Band bottom of a hexagonal array of antidots with space group P6₃cm

A particle in the infinite continuum has H = −∇²/(4π²) + V. The cell is spanned by two unit vectors 120° apart and a perpendicular one of length 0.8. With centres in fractional coordinates, V = 20 in balls of radius 0.07 centred at (0, 0.35, 0.95), (0, 0.65, 0.45), (0.35, 0, 0.95), (0.35, 0.35, 0.45), (0.65, 0, 0.45) and (0.65, 0.65, 0.95); V = 20 in balls of radius 0.14 centred at (0, 0, 0.35) and (0, 0, 0.85); and V = 0 elsewhere. Bound its least energy E₀.

Bounds are rounded outwards (lower ones down, upper ones up), and each term in a sum's upper bound is rounded up. Percentage widths come from the printed numbers.

The balls fill f = 6×(4π/3)×0.07³/(0.8×√3/2) ≈ 0.0124427 and 2×(4π/3)×0.14³/(0.8×√3/2) ≈ 0.0331804 of the cell. So ⟨V⟩ ≈ 0.91246, its variance is σ² ≈ 17.4167, and 0 ≤ E₀ ≤ 0.913. Wave vectors are listed in the reciprocal basis, so exp(2πi G·r) is periodic for integers G = (h, j, l), and |G|² = (4/3)[h² + hj + j² + 1.171875l²]. The ground state is periodic, and every wave but the constant has kinetic energy t = |G|² ≥ 4/3. Temple's bound is ⟨V⟩ − σ²/(4/3 − ⟨V⟩) ≥ −40.5, no better than min V. Capping all those t at 4/3 lowers H to 4/3 + V minus 4/3 times the projector on the constant. So E is a lower bound if 4/3 + V − E is positive, with harmonic mean at least 4/3. At E = 0.057 that mean is 1/(0.0124427/(4/3 + 19.943) + 0.0331804/(4/3 + 19.943) + 0.9543769/(4/3 − 0.057)) ≈ 1.3335.

The Fourier coefficients are V(G) = Σ V f F S, where F = 3(sin x − x cos x)/x³ at x = 2π|G| × radius, and S is the mean of exp(−2πi G·r) over the centres. Let w sum |V(G)|² over a set of equivalent G, so that by Parseval the w total σ². Among the first shells, it vanishes for (0, 0, 1), (1, 0, 1) and (2, 0, 1). Off the constant, H ≥ t, so by the Schur complement any E below 4/3 with Σ w/(t − E) ≤ ⟨V⟩ − E is a lower bound. Try E = −1.588, with F and w calculated from unrounded values:

G | count | t | x | F | S | w | w/(t + 1.588) ≤
(1, 0, 0) | 6 | 4/3 | 0.51, 1.02 | 0.974, 0.901 | −0.059, 1 | 2.04233 | 0.6992
(1, 1, 0) | 6 | 4 | 0.88, 1.76 | 0.925, 0.723 | −0.495, 1 | 0.8028 | 0.1437
(2, 0, 0) | 6 | 16/3 | 1.02, 2.03 | 0.901, 0.644 | 0.127, 1 | 1.2460 | 0.1801
(1, 1, 1) | 12 | 5.5625 | 1.04, 2.07 | 0.896, 0.631 | 0.265 − 0.814i, 0 | 0.4380 | 0.0613
(0, 0, 2) | 2 | 6.25 | 1.10, 2.20 | 0.884, 0.593 | 0.809 + 0.588i, −0.309 + 0.951i | 0.51337 | 0.0655

The remaining 12.374, or 71% of σ², has t ≥ 91/12 and adds at most 1.3493. The total, 2.4991, is under ⟨V⟩ − E ≥ 2.5004, so E₀ ≥ −1.588, which is worse than 0.057, and even than min V.

Now keep all waves below t = Λ, and write [g] for a function's matrix in them. Schur's bound subtracts ([V²] − [V]²)/(Λ − E) from [V]. Capping the kinetic energy at Λ replaces [V] by [1/(Λ + V − E)]⁻¹ − Λ + E, since a positive g is at least [1/g]⁻¹. Either way, E is a lower bound if t plus that matrix has no eigenvalue below E.

waves | Λ | Ritz (upper) | Schur | capped | width/(⟨V⟩ − E₀) | time
1 | 4/3 | 0.92 | −3.06 | 0.05 | 135% | 4 ms
21 | 4 | 0.43 | −3.50 | 0.12 | 48% | 7 ms
47 | 6.90 | 0.34 | −1.44 | 0.17 | 26% | 15 ms
149 | 14.1 | 0.302 | 0.061 | 0.216 | 13% | 83 ms
393 | 26.9 | 0.280 | 0.219 | 0.241 | 6.0% | 0.8 s
977 | 148/3 | 0.267 | 0.250 | 0.253 | 2.2% | 12 s

So 0.253 ≤ E₀ ≤ 0.267. The table's percentages take ⟨V⟩ − E₀ as 0.64546. From 149 waves on, the width falls about as Λ^−1.4. The Ritz state has kinetic energy 0.17, and 0.35% and 0.15% of its weight in the two sets of balls, which fill 1.2% and 3.3%.

Second-order perturbation theory has Σw/t ≈ 1.53175 + 0.20070 + 0.23363 + 0.07874 + 0.08214, plus at most 1.6318. Its energy, in [−2.847, −1.214], is provably too low.

At other strengths:

V scaled by | ⟨V⟩ | capped, one wave | E₀ from 393 waves
−1 | −0.912 | −18.732 | [−12.59, −11.98]
0.25 | 0.228 | 0.048 | [0.1297, 0.1365]
1 | 0.912 | 0.057 | [0.241, 0.280]
4 | 3.650 | 0.059 | [0.320, 0.419]